Local energies for two electrons on a graph of eight sites and eight bonds

The bonds ⟨ij⟩ are 1–2, 2–3, 2–4, 3–5, 4–6, 5–7, 6–7, 7–8. An up and a down electron hop with amplitude −t, and have energy U on the same site and V on bonded sites. Enclose the lowest eigenvalue E₀ for
  (a) t = 2; U = 2; V = 3
  (b) t = 1; U = −4; V = −4

Bounds are rounded outwards (lower ones down, upper ones up). Percentages come from the rounded numbers as printed.

(a) Let ψ depend on the particles' sites, in the order named. No off-diagonal element is positive, so by Perron–Frobenius some ground state is nonnegative and has every symmetry. Up to the site permutations (3 4)(5 6) and (1 8)(2 7)(3 5)(4 6), and exchanging the electrons, the amplitudes (with their weights) are ψ₁ on [1,1] (2), ψ₂ on [1,2] (4), ψ₃ on [1,3] (8), ψ₄ on [1,5] (8), ψ₅ on [1,7] (4), ψ₆ on [1,8] (2), ψ₇ on [2,2] (2), ψ₈ on [2,3] (8), ψ₉ on [2,5] (8), ψ₁₀ on [2,7] (2), ψ₁₁ on [3,3] (4), ψ₁₂ on [3,4] (4), ψ₁₃ on [3,5] (4), ψ₁₄ on [3,6] (4). The weight w counts the configurations that share an amplitude. H is symmetric for the squared norm Σ wψ², and ⟨H⟩ = Σ wψ(Hψ)/Σ wψ². On the amplitudes, H acts as
  (Hψ)₁ = 2ψ₁ − 4ψ₂
  (Hψ)₂ = −2ψ₁ + 3ψ₂ − 4ψ₃ − 2ψ₇
  (Hψ)₃ = −2ψ₂ − 2ψ₄ − 2ψ₈
  (Hψ)₄ = −2ψ₃ − 2ψ₅ − 2ψ₉
  (Hψ)₅ = −4ψ₄ − 2ψ₆ − 2ψ₁₀
  (Hψ)₆ = −4ψ₅
  (Hψ)₇ = −4ψ₂ + 2ψ₇ − 8ψ₈
  (Hψ)₈ = −2ψ₃ − 2ψ₇ + 3ψ₈ − 2ψ₉ − 2ψ₁₁ − 2ψ₁₂
  (Hψ)₉ = −2ψ₄ − 2ψ₈ − 2ψ₁₀ − 2ψ₁₃ − 2ψ₁₄
  (Hψ)₁₀ = −4ψ₅ − 8ψ₉
  (Hψ)₁₁ = −4ψ₈ + 2ψ₁₁ − 4ψ₁₃
  (Hψ)₁₂ = −4ψ₈ − 4ψ₁₄
  (Hψ)₁₃ = −4ψ₉ − 4ψ₁₁ + 3ψ₁₃
  (Hψ)₁₄ = −4ψ₉ − 4ψ₁₂
The row sums are −2, −5, −6, −6, −8, −4, −10, −7, −10, −12, −6, −8, −5, −8, so E₀ ≥ −12 (Gershgorin).

For any positive ψ, the lowest level is a weighted average of the entry-by-entry ratios Hψ/ψ, as the overlap of ψ with that nonnegative ground state shows. So the least ratio is a lower bound (Barta), while ⟨H⟩ is an upper bound. ψ = (1, 2, 2, 2, 3, 2, 3, 3, 4, 5, 2, 4, 2, 4) gives Hψ = (−6, −10, −14, −18, −22, −12, −26, −21, −32, −44, −16, −28, −18, −32), with ratios of about −6, −5, −7, −9, −7.33, −6, −8.67, −7, −8, −8.8, −8, −7, −9, −8. The least gives E₀ ≥ −9, and ⟨H⟩ = (−12 − 80 − 224 − 288 − 264 − 48 − 156 − 504 − 1024 − 440 − 128 − 448 − 144 − 512)/(2 + 16 + 32 + 32 + 36 + 8 + 18 + 72 + 128 + 50 + 16 + 64 + 16 + 64) = −2136/277 ≤ −7.7111.

ψ = (2, 4, 5, 7, 10, 5, 8, 8, 13, 18, 6, 10, 7, 12) gives Hψ = (−12, −28, −38, −56, −74, −40, −64, −60, −104, −144, −48, −80, −55, −92), with ratios of about −6, −7, −7.6, −8, −7.4, −8, −8, −7.5, −8, −8, −8, −8, −7.86, −7.67. The least gives E₀ ≥ −8, and ⟨H⟩ = (−48 − 448 − 1520 − 3136 − 2960 − 400 − 1024 − 3840 − 10816 − 5184 − 1152 − 3200 − 1540 − 4416)/(8 + 64 + 200 + 392 + 400 + 50 + 128 + 512 + 1352 + 648 + 144 + 400 + 196 + 576) = −6614/845 ≤ −7.8272.

Hence −8 ≤ E₀ ≤ −7.8272, a gap of 2.2% of the trial energy's depth below the best unsymmetrized configuration (at 0). Numerically (uncertified) E₀ ≈ −7.8352, so the lower bound has 95% of the slack.

(b) Now
  (Hψ)₁ = −4ψ₁ − 2ψ₂
  (Hψ)₂ = −ψ₁ − 4ψ₂ − 2ψ₃ − ψ₇
  (Hψ)₃ = −ψ₂ − ψ₄ − ψ₈
  (Hψ)₄ = −ψ₃ − ψ₅ − ψ₉
  (Hψ)₅ = −2ψ₄ − ψ₆ − ψ₁₀
  (Hψ)₆ = −2ψ₅
  (Hψ)₇ = −2ψ₂ − 4ψ₇ − 4ψ₈
  (Hψ)₈ = −ψ₃ − ψ₇ − 4ψ₈ − ψ₉ − ψ₁₁ − ψ₁₂
  (Hψ)₉ = −ψ₄ − ψ₈ − ψ₁₀ − ψ₁₃ − ψ₁₄
  (Hψ)₁₀ = −2ψ₅ − 4ψ₉
  (Hψ)₁₁ = −2ψ₈ − 4ψ₁₁ − 2ψ₁₃
  (Hψ)₁₂ = −2ψ₈ − 2ψ₁₄
  (Hψ)₁₃ = −2ψ₉ − 2ψ₁₁ − 4ψ₁₃
  (Hψ)₁₄ = −2ψ₉ − 2ψ₁₂
The row sums are −6, −8, −3, −3, −4, −2, −10, −9, −5, −6, −8, −4, −8, −4, so E₀ ≥ −10.

ψ = (1, 2, 1, 1, 1, 1, 3, 2, 1, 1, 2, 1, 2, 1) gives Hψ = (−8, −14, −5, −3, −4, −2, −24, −16, −7, −6, −16, −6, −14, −4), with ratios −8, −7, −5, −3, −4, −2, −8, −8, −7, −6, −8, −6, −7, −4. The least gives E₀ ≥ −8, and ⟨H⟩ = (−16 − 112 − 40 − 24 − 16 − 4 − 144 − 256 − 56 − 12 − 128 − 24 − 112 − 16)/(2 + 16 + 8 + 8 + 4 + 2 + 18 + 32 + 8 + 2 + 16 + 4 + 16 + 4) = −48/7 ≤ −6.8571.

ψ = (4, 7, 3, 1, 1, 1, 14, 9, 3, 2, 9, 3, 7, 2) gives Hψ = (−30, −52, −17, −7, −5, −2, −106, −68, −21, −14, −68, −22, −52, −12), with ratios of about −7.5, −7.43, −5.67, −7, −5, −2, −7.57, −7.56, −7, −7, −7.56, −7.33, −7.43, −6. The least gives E₀ ≥ −53/7 ≥ −7.5715, and ⟨H⟩ = (−240 − 1456 − 408 − 56 − 20 − 4 − 2968 − 4896 − 504 − 56 − 2448 − 264 − 1456 − 96)/(32 + 196 + 72 + 8 + 4 + 2 + 392 + 648 + 72 + 8 + 324 + 36 + 196 + 16) = −7436/1003 ≤ −7.4137.

Hence −7.5715 ≤ E₀ ≤ −7.4137, a gap of 4.6% of the trial energy's depth below the best unsymmetrized configuration (at −4). Numerically E₀ ≈ −7.4462, so the lower bound has 79% of the slack.